C–H stretches of difluoro(methyl)borane with 2 quanta

In difluoro(methyl)borane (SMILES CB(F)F), take 3 C–H bonds that share their C atom, and no other motion. With Δrᵢ a bond's extension and Morse parameters a = 1.92 Å⁻¹, let xᵢ = aᵢΔrᵢ ∈ ℝ, pᵢ = −i∂/∂xᵢ and yᵢ = 1 − exp(−xᵢ). Masses, angles and B3LYP/def2-SVP force constants, rounded, give in cm⁻¹

H = 66.8(p₁² + p₂² + p₃²) − 3.38p₁p₂ − 3.31p₁p₃ − 2.87p₂p₃ + 36900y₁² + 36000y₂² + 35800y₃² + 160y₁y₂ + 180y₁y₃ + 280y₂y₃.

With eigenvalues E₀ ≤ E₁ ≤ … counted by multiplicity, enclose the cluster E₄ to E₉, in which the bonds share 2 quanta. All claims are about this model, not about experiment.

Bounds, including derived ones and the highest Ritz value, are rounded outwards (lower ones down, upper ones up), and the fraction paid for each cross term is rounded up. Percentages come from the printed numbers.

Uncoupled, the Morse levels are 3140.013(v + ½) − 66.8(v + ½)² for bond 1, 3101.484(v + ½) − 66.8(v + ½)² for bond 2 and 3092.856(v + ½) − 66.8(v + ½)² for bond 3. In products of those states the cluster's diagonal energies are 10497.2 for |200⟩; 10592.7 for |110⟩; 10584.1 for |101⟩; 10420.3 for |020⟩; 10545.9 for |011⟩; 10403.1 for |002⟩. Moving one quantum gives elements such as ⟨200|H|110⟩ = −46.1, ⟨200|H|101⟩ = −44.4, ⟨110|H|101⟩ = −25.5, ⟨110|H|011⟩ = −32.5 and ⟨101|H|011⟩ = −33.7; for harmonic bonds 1 and 2 with a single quantum it would be −1.69·23.36 + 80/23.36 = −36.1, where 23.36 is the geometric mean of √(36900/66.8) and √(36000/66.8). The eigenvalues of this block are the usual local-mode estimate, and are not bounds.

To count levels, pay for each cross term out of its two squares (2|ab| ≤ a² + b²). That leaves (0.949, 0.952, 0.953) of the pᵢ² terms and (0.994, 0.993, 0.993) of the yᵢ² terms, so H is at least a sum of Morse oscillators with levels 3049.704(v + ½) − 63.3932(v + ½)² for bond 1, 3015.523(v + ½) − 63.5936(v + ½)² for bond 2 and 3008.713(v + ½) − 63.6604(v + ½)² for bond 3. It gives E₄ ≥ 10124.7, which is 243 too low. But it has just 10 states with at most 2 quanta, and the lowest of the others, |003⟩, proves E₁₀ ≥ 12751.5.

That is 2124 above the highest Ritz value in those 10 products, 10627.90, so Temple's inequality, with that Ritz vector's variance, gives E₉ ≥ 10623.59. For the other levels it would divide by spacings inside the cluster. Lehmann's method needs only the outer gap: if (H − λ)(H − 12751.5) is negative on a j-dimensional space, then E_(10−j) > λ. The table gives the distance between Lehmann's and Ritz's bounds before rounding, for three levels and for the widest in the cluster, which is also given relative to the cluster's spread of 258.

quanta in the basis | functions | E₀ | E₄ | E₉ | widest | widest/spread | time
≤ 2 | 10 | 0.053 | 6.8 | 4.3 | 6.8 | 2.6% | 50 ms
≤ 4 | 35 | 0.00043 | 0.97 | 0.49 | 0.97 | 0.38% | 80 ms
≤ 6 | 84 | 7.4×10⁻⁶ | 0.011 | 0.0081 | 0.011 | 0.0043% | 100 ms
≤ 8 | 165 | 4.2×10⁻⁷ | 0.00030 | 0.00021 | 0.00031 | 0.00012% | 600 ms

The best enclosures are 4616.54225 ≤ E₀ ≤ 4616.54226 and the following. The last column is the Ritz state's weight on products with all quanta in one bond, uncertified.

level | enclosure | block's eigenvalue | which is | weight
E₄ | [10368.1293, 10368.1297] | 10370.72 | too high | 0.77
E₅ | [10402.4003, 10402.4007] | 10404.46 | too high | 0.94
E₆ | [10465.4445, 10465.4449] | 10467.72 | too high | 0.84
E₇ | [10550.8062, 10550.8066] | 10552.36 | too high | 0.23
E₈ | [10618.7935, 10618.7938] | 10620.25 | too high | 0.10
E₉ | [10626.3151, 10626.3154] | 10627.79 | too high | 0.12

The same calculation encloses the lower clusters. The lowest 3 levels of a cluster span [117.04, 117.05] with 1 quantum and [97.314, 97.316] with 2. So for these C–H bonds the span provably shrinks from 1 to 2 quanta.

Gaps and ratios use the printed bounds unless stated. Intermediate decimals and uncertified values are each rounded from full precision.